Quantum Max Cut on a graph with 6 vertices and 9 edges, with weights

On 6 qubits, hᵢⱼ = (1 − SWAPᵢⱼ)/2 projects on a singlet. Bound the top eigenvalue λ of Σ w hᵢⱼ over the 9 edges:
w = 3 on 3–4, 3–5
w = 2 on 1–2, 1–6, 4–5
w = 1 on 2–3, 2–5, 3–6, 5–6

Bounds are rounded outwards (lower ones down, upper ones up). Percentages come from the printed bounds, and the share of λ that the matching achieves is rounded down.

Any state's score bounds λ from below. A maximum cut, {1,3,5} | {2,4,6}, misses 3–5, and scores 13/2 as a product state. Singlets on the matching 1–6, 2–5, 3–4 leave 1/4 on the other edges, and score 6 + 10/4 = 8.5.

From above, a star of d edges has Σh ≤ (d+1)/2, so the positive parts of 2⟨h⟩ − 1 form a fractional matching. Its dual, yᵢ + yⱼ ≥ w with y = 2 on {1,3} and 1 on {4,5} (0 elsewhere), gives λ ≤ (16 + 6)/2 = 11.

Squares of Hermitian operators are nonnegative, and expand by h² = h and {hᵢⱼ, hᵢₖ} = (hᵢⱼ + hᵢₖ − hⱼₖ)/2. Images are under (2 6).
  (3 − 2(h₁₂ + h₁₆))² = 9 − 6(h₁₂ + h₁₆) − 2h₂₆, weight 66
  (7 − 4(h₁₂ + h₂₅) − 2h₂₃)² = 49 − 28(h₁₂ + h₂₅) − 16h₂₃ − 4(h₁₃ + h₃₅) − 8h₁₅, weight 3, 2 images
  (7 − 2(h₂₃ + h₃₆) − 5h₃₄ − 3h₃₅)² = 49 − 14(h₂₃ + h₃₆) − 27.5h₃₄ − 19.5h₃₅ − 5(h₂₄ + h₄₆) − 3(h₂₅ + h₅₆) − 2h₂₆ − 7.5h₄₅, weight 12
  (3 − 2(h₂₅ + h₅₆) − h₃₅)² = 9 − 5(h₂₅ + h₅₆) − 3h₃₅ − (h₂₃ + h₃₆) − 2h₂₆, weight 24
  (3 − 2(h₃₄ + h₃₅ + h₄₅))² = 9 − 6(h₃₄ + h₃₅ + h₄₅), weight 65
The weighted sum is ≥ 0, with constant 66×9 + 2×3×49 + 12×49 + 24×9 + 65×9 = 2277. Dropping non-edges, each coefficient of −h should reach 240w:
  1–2, 1–6: 66×6 + 3×28 = 480
  2–3, 3–6: 3×16 + 12×14 + 24×1 = 240
  2–5, 5–6: 3×28 + 12×3 + 24×5 = 240
  3–4: 12×27.5 + 65×6 = 720
  3–5: 2×3×4 + 12×19.5 + 24×3 + 65×6 = 720
  4–5: 12×7.5 + 65×6 = 480
So λ ≤ 2277/240 = 9.4875.

Diagonalization certifies 9.29609 ≤ λ ≤ 9.29610. Measured from the lower end, the stars are 18% off and these squares 2.1%. At level k of a hierarchy, a semidefinite program finds the best sum of squares of degree-k polynomials in Paulis or swaps:
  Pauli level 1 (11 moments): λ ≤ 11.8271, 27% off
  swap level 1 (38 moments): λ ≤ 9.29610, <0.001% off
  Pauli level 2 (38 moments): λ ≤ 9.29610, <0.001% off
  swap level 2 (47 moments, 0.1 s): λ ≤ 9.29610, <0.001% off

Total spin 3 scores 0. For each lower total spin S, the top eigenvalue, and its bound from swap level 1 with ⟨hS²⟩ = S(S+1)⟨h⟩ imposed:
  S = 2, irrep [5,1], dimension 6 − 1 = 5: x/2 ≈ 5.417, where x⁴ − 28x³ + 273x² − 1058x + 1248 = 0; bound 5.417
  S = 1, irrep [4,2], dimension 15 − 6 = 9: x/2 ≈ 8.465, where x⁴ − 43x³ + 651x² − 4037x + 8260 = 0; bound 8.487
  S = 0, irrep [3,3], dimension 20 − 15 = 5: x/2 ≈ 9.296, where x³ − 40x² + 483x − 1580 = 0; bound 9.297
Only S = 0 has a bound reaching λ.

By the printed squares alone, the matching achieves 8.5/9.4875 ≥ 89.5% of λ.